Does a stack of four dielectric layers reflect at every angle up to 60°?

An infinite stack of period 1 has thicknesses d = 0.4, 0.2, 0.2 and 0.2 and permittivities ε = 8, 2, 20 and 10. Let ν be the period over the vacuum wavelength, and λ = (2πν)². Light that has angle θ in vacuum obeys −(p u′)′ = λ w u, with p = 1 and w = ε − sin²θ for TE waves, or p = 1/ε and w = 1 − sin²θ/ε for TM waves. The first gap runs from ν₁ to ν₂. Is any frequency in it for both polarizations and all θ ≤ 60°?

Bounds are rounded outwards (lower ones down, upper ones up). Percentages come from the printed numbers.

As θ grows w falls, so by min–max every edge rises, and only ν₂ at 0° and ν₁ at 60° matter. At 0° the two polarizations have the same bands, so start there with TE. The edges are the two lowest antiperiodic eigenvalues λⱼ = 1/xⱼ, and by Hadamard's theorem the period's transfer matrix has (2 + tr T)/4 = Π(1 − λxⱼ). A layer with r = d/p, m = wd and φ² = λrm multiplies (u, pu′) by [[cos φ, r sin φ/φ], [−λm sin φ/φ, cos φ]]. The running product T is a power series with exact rational coefficients, shown here cut short and rounded:

through layer | r | m | T₁₁ | T₁₂ | T₂₁ | T₂₂
1 | 0.4 | 3.2 | 1 − 0.64λ + 0.068267λ² | 0.4 − 0.085333λ | −3.2λ + 0.68267λ² | 1 − 0.64λ + 0.068267λ²
2 | 0.2 | 0.4 | 1 − 1.32λ + 0.2392λ² | 0.6 − 0.232λ | −3.6λ + 1.072λ² | 1 − 0.84λ + 0.1304λ²
3 | 0.2 | 4 | 1 − 2.44λ + 1.1043λ² | 0.8 − 0.66667λ | −7.6λ + 8.3253λ² | 1 − 3.64λ + 1.7411λ²
4 | 0.2 | 2 | 1 − 4.16λ + 3.3653λ² | 1 − 1.568λ | −9.6λ + 14.859λ² | 1 − 5.44λ + 3.9157λ²

The full, unrounded product has
(2 + tr T)/4 ≈ 1 − 2.4 λ + 1.820267 λ² − 0.5399381 λ³ + 0.08487010 λ⁴ − 0.008248550 λ⁵ + …

The xⱼ are the Green's operator's eigenvalues, all positive, and Newton's identities give its traces sₙ = Σ xⱼⁿ:
s₁ = Σr Σm/4 = 1×9.6/4 = 2.4
s₂ ≈ 2.4 s₁ − 1.820267 × 2 ≈ 2.119466
s₃ ≈ 2.4 s₂ − 1.820267 s₁ + 0.5399381 × 3 ≈ 2.337892
s₄ ≈ 2.4 s₃ − 1.820267 s₂ + 0.5399381 s₁ − 0.08487010 × 4 ≈ 2.709318
s₅ ≈ 2.4 s₄ − 1.820267 s₃ + 0.5399381 s₂ − 0.08487010 s₁ + 0.008248550 × 5 ≈ 3.228710

Since x₁ ≤ s₁, ν₁ ≥ 0.102 (Lyapunov, Krein). The ratio sₙ/sₙ₋₁ bounds x₁ from below, being a weighted mean of the xⱼ. Likewise the roots of (s₃ − xs₂)(s₅ − xs₄) = (s₄ − xs₃)² are Ritz values, and bound x₁ and x₂ from below. From these s₂ to s₅, x² − 1.84059x + 0.751970 ≈ 0, so x₁ ≥ 1.2284 and x₂ ≥ 0.612. Each leaves less of s₅ for the other: x₁⁵ + x₂⁵ ≤ s₅, with x₂ ≤ x₁, gives x₁ ≤ 1.2574 and x₂ ≤ 0.846. The exact traces confirm all four. Without rounding, in terms of ν = 1/(2π√x), and ending at other traces, against a true gap of about 0.043132 (uncertified, from the roots of 2 + tr T):

last trace | ν₁ | ν₂ | share of the gap proved
1 | ≥ 0.102 | ≥ 0.145 | none
2 | [0.131, 0.170] | ≥ 0.156 | none
3 | [0.138, 0.152] | ≥ 0.159 | 16.2%
4 | [0.1405, 0.1471] | [0.163, 0.347] | 36.9%
5 | [0.1419, 0.1436] | [0.173, 0.204] | 68.2%
6 | [0.14245, 0.14264] | [0.1825, 0.1880] | 92.4%
7 | [0.142521, 0.142538] | [0.18516, 0.18599] | 98.8%
8 | [0.1425274, 0.1425288] | [0.18558, 0.18571] | 99.8%
9 | [0.1425279, 0.1425281] | [0.185649, 0.185668] | 99.97%

For TM at 60°:

through layer | r | m | T₁₁ | T₁₂ | T₂₁ | T₂₂
1 | 3.2 | 0.3625 | 1 − 0.58λ + 0.056067λ² | 3.2 − 0.61867λ | −0.3625λ + 0.070083λ² | 1 − 0.58λ + 0.056067λ²
2 | 0.4 | 0.125 | 1 − 0.75λ + 0.0999125λ² | 3.6 − 0.934λ | −0.4875λ + 0.15269λ² | 1 − 1.005λ + 0.15134λ²
3 | 4 | 0.1925 | 1 − 3.085λ + 1.2744λ² | 7.6 − 6.8533λ | −0.68λ + 0.50945λ² | 1 − 2.083λ + 0.83170λ²
4 | 2 | 0.185 | 1 − 4.63λ + 2.9536λ² | 9.6 − 12.549λ | −0.865λ + 1.2174λ² | 1 − 3.674λ + 2.5773λ²

The full, unrounded product has
(2 + tr T)/4 ≈ 1 − 2.076 λ + 1.382724 λ² − 0.3640541 λ³ + 0.05106044 λ⁴ − 0.004440433 λ⁵ + …

s₁ = Σr Σm/4 = 9.6×0.865/4 = 2.076
s₂ ≈ 2.076 s₁ − 1.382724 × 2 ≈ 1.544328
s₃ ≈ 2.076 s₂ − 1.382724 s₁ + 0.3640541 × 3 ≈ 1.427652
s₄ ≈ 2.076 s₃ − 1.382724 s₂ + 0.3640541 s₁ − 0.05106044 × 4 ≈ 1.379961
s₅ ≈ 2.076 s₄ − 1.382724 s₃ + 0.3640541 s₂ − 0.05106044 s₁ + 0.004440433 × 5 ≈ 1.369170

From these s₂ to s₅, x² − 1.55338x + 0.542453 ≈ 0, so x₁ ≥ 1.0232 and x₂ ≥ 0.530. Then x₁ ≤ 1.0583 and x₂ ≤ 0.757. The exact traces confirm all four. Without rounding, in terms of ν = 1/(2π√x), and ending at other traces, against a true gap of about 0.04046:

last trace | ν₁ | ν₂ | share of the gap proved
1 | ≥ 0.110 | ≥ 0.156 | none
2 | [0.142, 0.185] | ≥ 0.169 | none
3 | [0.149, 0.166] | ≥ 0.171 | 12.4%
4 | [0.1528, 0.1612] | [0.174, 0.393] | 31.6%
5 | [0.1547, 0.1574] | [0.183, 0.219] | 63.3%
6 | [0.15557, 0.15590] | [0.1926, 0.1990] | 90.7%
7 | [0.155687, 0.155717] | [0.19560, 0.19654] | 98.6%
8 | [0.1556977, 0.1557004] | [0.19607, 0.19621] | 99.8%
9 | [0.1556986, 0.1556990] | [0.196146, 0.196165] | 99.97%

So ν₁ at 60° lies in [0.1556986, 0.1556990] for TM, and nine traces likewise put it in [0.14698, 0.14699] for TE, against [0.185649, 0.185668] for ν₂ at 0°. Hence 0.1556990 < ν < 0.185649 is in the gap throughout, which is 69% of the gap proved at 0°.